Weighted cluster bounds for the spinless t–V model on a two-dimensional net with four-rings, hexagons and four sites per cell at n = 3/8

Spinless fermions move on an infinite two-dimensional lattice with sites A, B, C and D in each cell. Each cell's bonds, with the far end's cell offset in brackets, are of five types:
  α: A–B, C–B(0,1)
  β: A–C
  γ: A–D, C–D(0,1)
  δ: B–D(1,0)
  ζ: B–B(0,1)
Coordination numbers are 3 for A, C and D, and 5 for B.

  H = Σ_bonds [−t T_ij + V n_i n_j],

with T_ij = c†_i c_j + h.c. and n_i = c†_i c_i. Here t = 1 and V = 1.5. There are n = 3/8 fermions per site, or 3/2 per cell, and e is the ground-state energy per site. How well do clusters of 2 to 14 sites bound e from below?

Bounds are rounded outwards (lower ones down, upper ones up), and levels are rounded down unless marked “about”. Unless stated otherwise, gaps and percentages come from the printed numbers.

Single bonds. Sharing each site's terms equally among its bonds writes H − μ Σ n_i, with μ = −3, as a sum of two-site operators h.
  α, 2 per cell (1 = A, 2 = B): h = −T_12 + 1.5 n_1 n_2 + n_1 + 0.6 n_2. With N = 0 to 2 fermions the lowest levels are 0, 0.8 − 0.2√26 ≥ −0.2199 and 3.1.
  β, 1 per cell (1 = A, 2 = C): h = −T_12 + 1.5 n_1 n_2 + (n_1 + n_2). The levels are 0, 0 and 3.5.
  γ, 2 per cell (1 = A, 2 = D): the same h as β.
  δ, 1 per cell (1 = B, 2 = D): h = −T_12 + 1.5 n_1 n_2 + 0.6 n_1 + n_2. The levels are 0, 0.8 − 0.2√26 ≥ −0.2199 and 3.1.
  ζ, 1 per cell (1 = B, 2 = B): h = −T_12 + 1.5 n_1 n_2 + 0.6(n_1 + n_2). The levels are 0, −0.4 and 2.7.
A cell has ⟨Σ n_i⟩ = 1.5, so e ≥ [2 × (−0.2199) + 0 + 2 × (0) − 0.2199 − 0.4 − 3 × 1.5]/4 ≥ −1.3900.

Upper bounds come from trial states. Uncorrelated sites, filled at random, have energy 189/512. A Hartree–Fock state in a tripled cell (densities that differ by up to 0.34 on equivalent sites) gives e ≤ −0.5011. Separate strips holding 13/14 of the bonds, in matrix-product states of bond dimension 50, give e ≤ −0.4749. A gap is the distance from a lower bound to −0.5011, relative to the energy 189/512 + 0.5011 ≈ 0.8702 gained over the uncorrelated sites.

Anderson's clusters. Averaging a ground state over the lattice's symmetries keeps its energy and gives equivalent terms equal means. The equivalent sites are A ~ C. So if a cluster operator h has the same total coefficient, for each type of term, as one cell of H − μ Σ n_i, then 4e − 1.5μ = ⟨h⟩, which is at least the lowest level λ of h over all sectors of particle number. Each bound has its own best μ, and a cluster's means refer to a mixture of the lowest states of h with the right density. Several clusters (I, II, …) may share h, and then their λ add. In equal sharing, each of them counts once for every symmetric copy that it has per cell. The table gives the lower bound on e when each total is shared equally, and when the shares are optimized. Sites are named by position, so B10 is site B of cell (1,0).
row | sites | shape | bonds | largest sector | equal weights | optimized | gap | seconds
(a) | A00 B00 C00; B01 C10 D11; A00 B00 B01 | path; path; path | 1α 1β; 1γ 1δ; 1α 1ζ | 3 | −1.2650 | −1.1833 | 78% | <0.1
(b) | A00 C00 D00; A00 B00 D10; A00 B00 B01 | path; path; path | 1β 1γ; 1α 1δ; 1α 1ζ | 3 | −1.2132 | −1.1633 | 76% | <0.1
(c) | A00 B00 C00 B01; B01 C10 A11 D11 | 4-ring; star | 2α 1β 1ζ; 2γ 1δ | 6 | −0.8224 | −0.8187 | 36% | <0.1
(d) | A00 B00 C00 D00; B00 B01 A10 D10 | star; path | 1α 1β 1γ; 1γ 1δ 1ζ | 6 | −1.0891 | −0.9573 | 52% | <0.1
(e) | A00 B00 C00 D00 B01; B01 C10 A11 B11 D11 | 4-ring, one dangling site; 4-ring, one dangling site | 2α 1β 1γ 1ζ; 2α 2γ 1δ | 10 | −0.9306 | −0.7864 | 33% | 0.1
(f) | A00 B00 C00 D00 B01 D10 | 4-ring, two dangling sites | 2α 1β 1γ 1δ 1ζ | 20 | −0.8932 | −0.8261 | 37% | <0.1
(g) | B01 A10 B10 C10 B11 D11 | 4-ring, two dangling sites | 2α 1β 1γ 1δ 1ζ | 20 | −0.9042 | −0.8490 | 40% | <0.1
(h) | A00 B00 C00 A01 B01 D01 D11 | two 4-rings, one dangling site | 3α 1β 2γ 1δ 1ζ | 35 | −0.7766 | −0.7359 | 27% | 0.1
(i) | B01 A10 B10 C10 A11 B11 D11 | two 4-rings, one dangling site | 3α 1β 2γ 1δ 1ζ | 35 | −0.7658 | −0.7417 | 28% | 0.1
(j) | A00 B00 C00 D00 A01 B01 D01 D11 | two 4-rings, two dangling sites | 3α 1β 3γ 1δ 1ζ | 70 | −0.7847 | −0.7333 | 27% | 0.2
(k) | B01 A10 B10 C10 D10 A11 B11 D11 | two 4-rings, two dangling sites | 3α 1β 3γ 1δ 1ζ | 70 | −0.8141 | −0.7417 | 28% | 0.2
(l) | B02 C10 A11 B11 C11 D11 A12 B12 D12 | three 4-rings, one dangling site | 4α 1β 4γ 1δ 1ζ | 126 | −0.7911 | −0.7254 | 26% | 0.3
(m) | B01 A10 B10 C10 D10 A11 B11 C11 D11 | two 4-rings, three dangling sites | 3α 2β 3γ 1δ 1ζ | 126 | −0.8156 | −0.7346 | 27% | 0.3
(n) | B01 B02 C10 A11 B11 C11 D11 A12 B12 D12 | three 4-rings, 6-ring | 4α 1β 4γ 2δ 2ζ | 252 | −0.7320 | −0.6769 | 20% | 0.3
(o) | A00 B00 C00 D00 A01 B01 C01 D01 B02 D11 | three 4-rings, two dangling sites | 4α 2β 3γ 1δ 2ζ | 252 | −0.7865 | −0.6676 | 19% | 0.6
(p) | A01 B01 C01 B02 C10 A11 B11 C11 D11 A12 B12 D12 | four 4-rings, 6-ring | 6α 2β 4γ 2δ 2ζ | 924 | −0.7074 | −0.6501 | 17% | 0.8
(q) | B01 A10 B10 C10 D10 A11 B11 C11 D11 B12 D12 D21 | three 4-rings, four dangling sites | 4α 2β 4γ 2δ 2ζ | 924 | −0.7147 | −0.6284 | 15% | 1
(r) | B02 B03 C10 A11 B11 C11 D11 A12 B12 C12 D12 A13 B13 D13 | five 4-rings, 6-ring | 6α 2β 6γ 2δ 3ζ | 3432 | −0.7033 | −0.6454 | 17% | 11
(s) | B01 B02 A10 B10 C10 D10 A11 B11 C11 D11 A12 B12 D12 D21 | four 4-rings, 6-ring, two dangling sites | 5α 2β 5γ 3δ 3ζ | 3432 | −0.6924 | −0.6101 | 13% | 11
With equal weights (e), (f), (g), (j), (k), (l), (m) and (o) each lose to some smaller cluster. Optimized, (n) with 10 sites beats every equal-weight row. At equal size, optimized (o) beats (n), (q) beats (p) and (s) beats (r) despite having fewer bonds.

Number the sites as listed, from 1. Row (a) has bonds α 12, β 13 in I, γ 23, δ 13 in II and α 12, ζ 23 in III. Its optimized weights, at μ = 0.17, round to
  h on I = −1.75 T_12 − T_13 + 1.33 n_1 n_2 + 1.5 n_1 n_3 + 0.83 n_1 − 0.72 n_3 + 0.12 n_2.
  h on II = −2 T_23 − T_13 + 3 n_2 n_3 + 1.5 n_1 n_3 + 0.12 n_2 − 0.93 n_1 − 0.17 n_3.
  h on III = −0.25 T_12 − T_23 + 1.67 n_1 n_2 + 1.5 n_2 n_3 − 0.57 n_1 + 0.44 n_2 + 0.2 n_3.
With 0, 1, 2, … fermions the lowest levels are about 0.00, −1.760, −1.757, 3.06 on I; 0.00, −2.418, −2.417, 3.52 on II; 0.00, −0.810, −0.816, 3.24 on III. The proved minima give e ≥ [−1.7602 − 2.4181 − 0.8157 + 0.17 × 1.5]/4 ≥ −1.1848. A separate certificate, not shown, has less rounded coefficients, and its own minima over all particle numbers give −1.1833.

Row (c) has bonds α 12 34, β 13, ζ 24 in I and γ 24 34, δ 14 in II. Its optimized weights, at μ = 1.44, round to
  h on I = −2(T_12 + T_34)/2 − T_13 − T_24 + 3(n_1 n_2 + n_3 n_4)/2 + 1.5 n_1 n_3 + 1.5 n_2 n_4 − 1.38(n_1 + n_3)/2 − 1.08(n_2 + n_4)/2.
  h on II = −2(T_24 + T_34)/2 − T_14 + 3(n_2 n_4 + n_3 n_4)/2 + 1.5 n_1 n_4 − 1.5(n_2 + n_3)/2 − 0.36 n_1 − 1.44 n_4.
The levels are about 0.00, −2.618, −2.619, −0.85, 3.54 on I; 0.00, −2.816, −2.808, −2.819, 1.20 on II. The proved minima give e ≥ [−2.6186 − 2.8192 + 1.44 × 1.5]/4 ≥ −0.8195. A separate certificate with less rounded coefficients gives −0.8187.

Row (e) has bonds α 12 35, β 13, γ 14, ζ 25 in I and α 24 34, γ 25 35, δ 15 in II. Its optimized weights, at μ = 0.95, round to
  h on I = −0.98 T_12 − 0.83 T_35 − T_13 − 0.13 T_14 − T_25 + 1.81 n_1 n_2 + 0.95 n_3 n_5 + 1.5 n_1 n_3 + 1.63 n_1 n_4 + 1.5 n_2 n_5 − 0.75 n_1 − 0.48 n_3 − 0.49 n_2 − 0.09 n_5 − 0.31 n_4.
  h on II = −0.19(T_24 + T_34)/2 − 1.87(T_25 + T_35)/2 − T_15 + 0.24(n_2 n_4 + n_3 n_4)/2 + 1.37(n_2 n_5 + n_3 n_5)/2 + 1.5 n_1 n_5 − 0.67(n_2 + n_3)/2 − 0.39 n_1 + 0.02 n_4 − 0.64 n_5.
The levels are about 0.00, −2.403, −2.406, −2.408, 0.13, 5.27 on I; 0.00, −2.164, −2.166, −2.164, −1.87, 1.43 on II. The proved minima give e ≥ [−2.4081 − 2.1656 + 0.95 × 1.5]/4 ≥ −0.7872. A separate certificate with less rounded coefficients gives −0.7864.

Row (j) has bonds α 12 36 56, β 13, γ 14 37 57, δ 68, ζ 26. In its certificate, at μ = 0.47, h is the sum over rows of the coefficient times the average of the operators.
operators | equal share | mean at equal shares (uncertified) | optimized coefficient, rounded
T_ij on α bonds, total −2:
  T_12 | 1/3 | 0.36 | −0.33
  T_36 | 1/3 | 0.13 | −1.05
  T_56 | 1/3 | 0.24 | −0.62
T_ij on γ bonds, total −2:
  T_14 | 1/3 | 0.68 | −0.05
  T_37 | 1/3 | 0.39 | −1.26
  T_57 | 1/3 | 0.85 | −0.69
n_i n_j on α bonds, total 3:
  n_1 n_2 | 1/3 | 0.07 | 0.35
  n_3 n_6 | 1/3 | 0.07 | 1.51
  n_5 n_6 | 1/3 | 0.13 | 1.14
n_i n_j on γ bonds, total 3:
  n_1 n_4 | 1/3 | 0.01 | 0.74
  n_3 n_7 | 1/3 | 0.06 | 1.42
  n_5 n_7 | 1/3 | 0.02 | 0.84
n_i on A and C, total −0.94:
  n_1 | 1/3 | 0.54 | −0.29
  n_3 | 1/3 | 0.23 | −0.25
  n_5 | 1/3 | 0.42 | −0.4
n_i on B, total −0.47:
  n_2 | 1/2 | 0.22 | −0.32
  n_6 | 1/2 | 0.42 | −0.15
n_i on D, total −0.47:
  n_4 | 1/3 | 0.24 | −0.34
  n_7 | 1/3 | 0.52 | 0.11
  n_8 | 1/3 | 0.42 | −0.24
The terms that leave no choice add −T_13 − T_68 − T_26 + 1.5 n_1 n_3 + 1.5 n_6 n_8 + 1.5 n_2 n_6.
The levels are about 0.00, −2.53, −3.36, −3.638, −3.644, −3.56, −1.71, 2.00, 8.62. The proved minimum gives e ≥ [−3.6440 + 0.47 × 1.5]/4 ≥ −0.7348. A separate certificate with less rounded coefficients gives −0.7333. Equal weights let ⟨T_57⟩ exceed ⟨T_37⟩ by 0.46, and the optimum brings both to about 0.61.

Reweighting (j) gains 0.0514, or 18% of its gap at equal weights. By the unrounded bounds of separate runs, reweighting only T_ij gives 69% of that gain, only n_i gives 54% and only n_i n_j gives 27%. Reweighting all but T_ij gives 70%, all but n_i gives 89% and all but n_i n_j gives 95%.

The gap 0.2322 of (j) splits among the terms of H by the difference of their uncertified means:
term | coefficient per site | mean in the bound | in the best trial state | part of the gap
T_ij on α bonds | −0.5 | 0.20641 | 0.31166 | −0.053
T_ij on β bonds | −0.25 | 0.57660 | 0.52958 | 0.012
T_ij on γ bonds | −0.5 | 0.60544 | 0.49623 | 0.055
T_ij on δ bonds | −0.25 | 0.65897 | 0.37892 | 0.070
T_ij on ζ bonds | −0.25 | 0.56461 | 0.25087 | 0.078
n_i n_j on α bonds | 0.75 | 0.09093 | 0.07209 | −0.014
n_i n_j on β bonds | 0.375 | 0.03219 | 0.07558 | 0.016
n_i n_j on γ bonds | 0.75 | 0.03685 | 0.08999 | 0.040
n_i n_j on δ bonds | 0.375 | 0.01875 | 0.06543 | 0.018
n_i n_j on ζ bonds | 0.375 | 0.02083 | 0.04864 | 0.010

Result: −0.6101 ≤ e ≤ −0.5011, a gap of 13%. The lower bound comes from row (s), by a separate certificate that is not shown.